Two-mode Dicke model of 20 qubits with a diamagnetic term

N = 20 qubits with Pauli matrices X, Y, Z couple to two untruncated modes through q = a + a†, q′ = b + b† and y = ΣXᵢ/√N. In units of a's quantum,
H = a†a + 2.25b†b + 0.125ΣZᵢ + 0.1q² + 0.6qy + 0.4q′y.
Enclose the ground energy E over all spin sectors, and ⟨q²⟩.

Bounds are rounded outwards (lower ones down, upper ones up), and product states' energies are rounded up. Gaps come from the printed numbers.

With |A|² = A†A, a†a = |a − a†|²/4 + q²/4 − 1/2, so the commuting coordinates x = (q, q′, y) have the potential xᵀKx/4, with K = [1.4, 0, 1.2; 0, 2.25, 0.8; 1.2, 0.8, 0]. The qubits' splitting is Δ = 0.25. If their total spin were an oscillator (Holstein–Primakoff), the squared frequencies would be the eigenvalues of diag(1, 2.25, 0.25)(K + diag(0, 0, 0.25)), so z³ − 6.525z² + 6.77140625z + 1.88353125 = 0 and z ≈ −0.227, 1.62, 5.13. A negative root means that ⟨X⟩ = 0 is unstable at large N, so there is no estimate. A product state with ⟨X⟩ = 0.982, and each mode in its best Gaussian state, gives E ≤ −6.71145. Ritz's method on 19866 permutation-symmetric states about ⟨X⟩ = 0 gives E ≤ −6.71786, a gain of C ≈ 0.00641.

From below, subtract |A|²/4 for one operator A on each mode and each qubit, as if the ground state were a Gaussian in x.
For a: A = (a − a†) + 1.1821q − 0.0002q′ + 1.0131y. Its commutator leaves (1.1821 − 1)/2 = 0.09105.
For b: A = 1.5(b − b†) − 0.0003q + 1.4998q′ + 0.5329y. Its commutator leaves (2.2497 − 2.25)/2 = −0.00015.
For a qubit: A = −icY + 1.1459(X − y/√20) + (0.0487q + 0.017q′ + 0.0503y)/√20. Its own X has the weight 1.1459 + (0.0503 − 1.1459)/20 = 1.09112, so c = 0.25/1.09112 ≈ 0.22912 makes the commutator supply 0.125Z. In the sum over the group, Σ(X − y/√N)² = N − y² and its cross terms cancel, so the group costs 20(c² + 1.1459²)/4 ≤ 6.82792.
Let W's rows be the linear forms in x that end each A. What is left of K is
K + diag(0, 0, 1.1459²) − WᵀW = [0.00026781, −0.00014154, 0.00012475; −0.00014154, 0.00031092, 0.0001041; 0.00012475, 0.0001041, 0.0002027].
That is positive semidefinite, with the nonzero pivots 2.7e-4, 2.4e-4, 2.2e-5, so E ≥ 0.09105 − 0.00015 − 6.82792 = −6.73702.

With more digits, and with parts of W left out:
restriction | lower bound | gap/C | time
no x in the modes' A (adiabatic) | −8.429 | 267 | 20 ms
W diagonal | −8.232 | 236 | 90 ms
no q or q′ in the qubits' A | −6.738 | 3.1 | 20 ms
no y in the modes' A | −7.379 | 103 | 20 ms
no restriction | −6.73658 | 2.9 | 20 ms

Re-optimized squares give H + 0.05q² ≥ −6.08141 and H − 0.01q² ≥ −6.89044. Subtracting E ≤ −6.71786 and dividing shows 12.729 ≤ ⟨q²⟩ ≤ 17.258 in the ground state, where a's vacuum has 1.

With one thing changed, and C taken afresh in each row:
change | product state's ⟨X⟩ | its energy | oscillator estimate | E | gap/C
mode–qubit couplings × 0.25 | 0 | −2.408392 | −2.427602 | [−2.427478, −2.427467] | 5.8e-4
× 0.5 | 0.648 | −2.501 | unstable | [−2.592, −2.568] | 0.36
× 0.75 | 0.941 | −4.024 | unstable | [−4.069, −4.039] | 2.0
× 1.5 | 0.996 | −14.7852 | unstable | [−14.7970, −14.7873] | 4.6
× 2 | 0.999 | −26.22799 | unstable | [−26.23461, −26.22884] | 6.8
each N × 4 | 0.982 | −27.1206 | unstable | [−27.1446, −27.1268] | 2.9
each N × 20 | 0.982 | −135.9697 | unstable | [−135.9936, −135.9761] | 2.7